A ladder of bounds on the lowest ¹Σ⁺, ³Σ⁺ and ³Π levels of Li₂He₂⁸⁺ (line, R = 1 bohr)

Two electrons move in the continuum around fixed nuclei: Li(1), He(1), Li(2) and He(2) lie on a line in that order, with spacing R, where R = 1. In atomic units Ĥ = h₁ + h₂ + 1/r₁₂, with h = −∇²/2 − 3/r_Li(1) − 2/r_He(1) − 3/r_Li(2) − 2/r_He(2). Energies omit the nuclear repulsion, 3·6/1 + 4/2 + 9/2 + 6/3 = 26.5. The point group is C∞v, of whose rotations about the z axis only multiples of 45° are used to sort the states. In each of the sectors ¹Σ⁺ (totally symmetric), ³Σ⁺ and ³Π (transforming like x), the levels are E₀ ≤ E₁ ≤ …, with each multiplet counted once. Enclose E₀.

Bounds are rounded outwards (lower ones and ρ down, upper ones up). Percentage gaps come from the printed numbers.

The simplest bound unites the centres. With the hydrogen-like g_A = −∇²/2 − 10/r_A, h = (3/10)g_Li(1) + (1/5)g_He(1) + (3/10)g_Li(2) + (1/5)g_He(2), so dropping the repulsion and filling each g's shells gives at least −100 for singlets (1s²) and −62.5 for triplets (1s 2s). The states of h below −3.34 are counted by the eigenvalues above 1 of its Birman–Schwinger kernel. Expanding that in 1540 Sturmians, with a bound on the rest, shows that eigenvalue number 16 is at most 0.957, so there are only 15: 7×σ + 3×π + δ. Gaussian orbitals |i⟩ approximate those, and 3×π + 5×σ + δ more allow for correlation. Bounds on their residuals prove h ≥ Σ eᵢ|i⟩⟨i| − 3.34(1 − P), where P projects on all 28. These are the main ones used below, with their radius about the centre of charge, their mean inverse distance from each kind of centre (which shows where they sit) and their e:

orbital | √⟨r²⟩ | ⟨1/r_Li(1)⟩ | ⟨1/r_He(1)⟩ | ⟨1/r_Li(2)⟩ | ⟨1/r_He(2)⟩ | e
1σ | 0.793 | 0.62 | 1.27 | 2.71 | 0.92 | −10.168
2σ | 1.25 | 2.33 | 1.38 | 0.90 | 0.48 | −9.032
3σ | 1.21 | 1.46 | 1.64 | 1.02 | 0.89 | −7.313
4σ | 1.56 | 0.62 | 0.88 | 1.30 | 1.88 | −6.061
1π | 1.2 | 0.64 | 0.97 | 0.98 | 0.62 | −5.554
2π | 1.6 | 0.78 | 0.78 | 0.76 | 0.62 | −4.551
3π | 2.0 | 0.60 | 0.65 | 0.65 | 0.63 | −3.479

¹Σ⁺ has 12·13/2 (σ⊗σ) + 6·7/2 (π⊗π) + 2·3/2 (δ⊗δ) = 102 configurations. ³Σ⁺ has 12·11/2 (σ⊗σ) + 6·5/2 (π⊗π) + 2·1/2 (δ⊗δ) = 82 configurations. ³Π has 12·6 (σ⊗π) + 6·2 (π⊗δ) = 84 configurations. Without repulsion a configuration has its bare energy, the sum of its e. A state with an electron outside P is only known to lie above −10.168 − 3.34 = −13.508, a ceiling on every bound from these orbitals. Bazley's projection restores part of the repulsion: by Cauchy–Schwarz, 1/r₁₂ is at least the operator that is (Q r₁₂ Q)⁻¹ on a set Q of configurations and 0 elsewhere, so that replacement lowers every level.

Alone in Q, a configuration is lifted by 1/⟨r₁₂⟩, which is less than its true ⟨1/r₁₂⟩, while the others stay at their bare energies. The lowest few are:

sector | configuration | bare | ⟨r₁₂⟩ | bare + 1/⟨r₁₂⟩ | ⟨1/r₁₂⟩
¹Σ⁺ | (1σ)² | −10.168 − 10.168 = −20.336 | 0.8469 | −19.16 | 1.67
¹Σ⁺ | 1σ 2σ | −10.168 − 9.032 = −19.200 | 1.434 | −18.50 | 1.03
¹Σ⁺ | (2σ)² | −9.032 − 9.032 = −18.064 | 1.061 | −17.12 | 1.45
¹Σ⁺ | 1σ 3σ | −10.168 − 7.313 = −17.481 | 1.273 | −16.70 | 1.17
³Σ⁺ | 1σ 2σ | −10.168 − 9.032 = −19.200 | 1.746 | −18.63 | 0.646
³Σ⁺ | 1σ 3σ | −10.168 − 7.313 = −17.481 | 1.434 | −16.78 | 0.828
³Σ⁺ | 2σ 3σ | −9.032 − 7.313 = −16.345 | 1.658 | −15.74 | 0.772
³Σ⁺ | 1σ 4σ | −10.168 − 6.061 = −16.229 | 1.391 | −15.51 | 0.848
³Π | 1σ 1π | −10.168 − 5.554 = −15.722 | 1.384 | −15.00 | 0.851
³Π | 1σ 2π | −10.168 − 4.551 = −14.719 | 1.689 | −14.13 | 0.707
³Π | 2σ 1π | −9.032 − 5.554 = −14.586 | 1.672 | −13.99 | 0.703
³Π | 1σ 3π | −10.168 − 3.479 = −13.647 | 1.966 | −13.14 | 0.623

With Q made of all configurations of the lowest orbitals (13 s in all), each sector's first two levels are bounded as follows:

orbitals | size of Q in ¹Σ⁺ | E₀ ≥ | E₁ ≥ | size of Q in ³Σ⁺ | E₀ ≥ | E₁ ≥ | size of Q in ³Π | E₀ ≥ | E₁ ≥
1 | 1 | −19.200 | −19.156 | 0 | −19.200 | −17.481 | 0 | −15.722 | −14.719
2 | 3 | −19.143 | −18.376 | 1 | −18.628 | −17.481 | 0 | −15.722 | −14.719
3 | 6 | −19.123 | −18.339 | 3 | −18.596 | −16.759 | 0 | −15.722 | −14.719
4 | 10 | −19.100 | −18.297 | 6 | −18.590 | −16.735 | 0 | −15.722 | −14.719
8 | 13 | −19.091 | −18.292 | 7 | −18.589 | −16.735 | 8 | −14.982 | −14.124
15 | 35 | −19.075 | −18.281 | 24 | −18.585 | −16.712 | 24 | −14.961 | −14.111
21 | 61 | −19.044 | −18.243 | 46 | −18.581 | −16.694 | 50 | −14.941 | −14.084
28 | 102 | −19.025 | −18.227 | 82 | −18.579 | −16.686 | 84 | −14.927 | −14.079

For a normalized ψ of K symmetrized correlated Gaussians, λ = ⟨Ĥ⟩ is an upper bound and r = (Ĥ − λ)ψ is the residual. If λ < ρ ≤ E₁, then (Ĥ − E₀)(Ĥ − ρ) ≥ 0, which gives Temple's E₀ ≥ λ − ‖r‖²/(ρ − λ). Even with half its kinetic energy, h is certified to stay above −16.9. So with T the electrons' kinetic energy and any s > 0, Ĥ + c ≥ (T + s)/2 for c = 33.8 + s/2. Dividing the product by Ĥ + c discounts the residual's short wavelengths, and gives the weighted bound E₀ ≥ λ − μ(ρ + c)/(ρ − λ) for a certified μ ≥ 2⟨r|(T + s)⁻¹|r⟩. Both norms are rounded up far enough to cover the rounding of λ.

¹Σ⁺ has ρ = −18.227, s = 5 and c = 36.3:

K | λ | ‖r‖² | μ | Temple's bound | weighted bound | seconds
4 | −18.454 | 33.7 | 0.559 | −167.0 | −62.960 | 0.08
8 | −18.750 | 29.4 | 0.351 | −75.0 | −30.880 | 0.2
16 | −18.894 | 21.9 | 0.130 | −51.8 | −22.417 | 0.4
32 | −18.944 | 13.6 | 0.0363 | −38.0 | −19.859 | 0.8
64 | −18.958 | 6.89 | 0.00687 | −28.39 | −19.128 | 2.0
128 | −18.9604 | 3.15 | 0.000798 | −23.26 | −18.9801 | 6.7
256 | −18.96070 | 1.13 | 7.57×10⁻⁵ | −20.51 | −18.96257 | 27

In the last row ρ − λ = 0.73370, so the weighted bound subtracts 7.57×10⁻⁵·18.073/0.73370 ≤ 0.00187.

³Σ⁺ has ρ = −16.686, s = 5 and c = 36.3:

K | λ | ‖r‖² | μ | Temple's bound | weighted bound | seconds
4 | −18.184 | 43.6 | 0.653 | −47.3 | −26.735 | 0.07
8 | −18.401 | 31.0 | 0.274 | −36.5 | −21.535 | 0.1
16 | −18.525 | 19.7 | 0.0861 | −29.3 | −19.444 | 0.3
32 | −18.557 | 11.8 | 0.0209 | −24.87 | −18.777 | 0.6
64 | −18.5650 | 6.00 | 0.00329 | −21.76 | −18.5994 | 1.8
128 | −18.56629 | 2.42 | 0.000364 | −19.86 | −18.57009 | 5.9
256 | −18.566414 | 0.949 | 3.51×10⁻⁵ | −19.072 | −18.566781 | 26

In the last row ρ − λ = 1.880414, so the weighted bound subtracts 3.51×10⁻⁵·19.614/1.880414 ≤ 0.000367.

³Π has ρ = −14.079, s = 10 and c = 38.8 (its Gaussians also reach ³Φ, which Bazley's bound puts above −13.508):

K | λ | ‖r‖² | μ | Temple's bound | weighted bound | seconds
4 | −14.654 | 16.2 | 0.199 | −42.9 | −23.210 | 0.2
8 | −14.804 | 13.7 | 0.130 | −33.8 | −19.237 | 0.4
16 | −14.877 | 10.6 | 0.0526 | −28.2 | −16.507 | 0.8
32 | −14.901 | 6.78 | 0.0153 | −23.15 | −15.362 | 1.7
64 | −14.907 | 3.68 | 0.00349 | −19.36 | −15.012 | 4.1
128 | −14.9091 | 1.70 | 0.000668 | −16.96 | −14.9290 | 13
256 | −14.90942 | 0.644 | 0.000133 | −15.685 | −14.91338 | 44

In the last row ρ − λ = 0.83042, so the weighted bound subtracts 0.000133·24.721/0.83042 ≤ 0.00396.

Here are the lower bounds together. In brackets is each one's gap to the best upper bound, relative to the ionization energy (the ion's ground energy, from a separate trial function, less this level's upper bound: −10.164 + 18.960 = 8.796 for ¹Σ⁺, −10.164 + 18.566 = 8.402 for ³Σ⁺, −10.164 + 14.909 = 4.745 for ³Π).

method | ¹Σ⁺ | ³Σ⁺ | ³Π
united centres | −100 (921%) | −62.5 (523%) | −62.5 (1003%)
bare | −20.336 (16%) | −19.200 (7.5%) | −15.722 (17%)
Bazley, one configuration | −19.200 (2.7%) | −18.628 (0.73%) | −15.000 (1.9%)
Bazley, 28 orbitals | −19.025 (0.73%) | −18.579 (0.15%) | −14.927 (0.37%)
Temple | −20.51 (18%) | −19.072 (6.0%) | −15.685 (16%)
weighted | −18.96257 (0.021%) | −18.566781 (0.0044%) | −14.91338 (0.083%)
E₀ ∈ | [−18.96257, −18.96070] | [−18.566781, −18.566414] | [−14.91338, −14.90942]

³Σ⁺ − ¹Σ⁺ is in [0.393919, 0.396156], and the first row whose bound on ³Σ⁺ proves that order is "Bazley, one configuration". ³Π − ¹Σ⁺ is in [4.04732, 4.05315], and the first row whose bound on ³Π proves that order is "bare". Adding 26.5 for the centres puts ¹Σ⁺ above 7.537, at least 16.537 above separated ground-state Li²⁺ + Li²⁺ + He²⁺ + He²⁺ (−9/2 − 9/2 = −9). Adding 26.5 for the centres puts ³Σ⁺ above 7.933, at least 16.933 above separated ground-state Li²⁺ + Li²⁺ + He²⁺ + He²⁺. The lowest triplet is ³Σ⁺, as the same methods give ³Π ≥ −14.91338 and at least −13.508 in every other sector. The last trial functions have these means, which are not bounds (Σ runs over the electrons, and equivalent centres are averaged):

state | kinetic energy | r₁₂ | 1/r₁₂ | Σ1/r_Li(1) | Σ1/r_He(1) | Σ1/r_Li(2) | Σ1/r_He(2)
¹Σ⁺ | 7.385 | 1.32 | 1.050 | 2.055 | 2.785 | 4.164 | 1.585
³Σ⁺ | 8.665 | 1.83 | 0.607 | 3.095 | 2.502 | 3.573 | 1.416
³Π | 6.284 | 1.53 | 0.765 | 1.332 | 2.215 | 3.515 | 1.492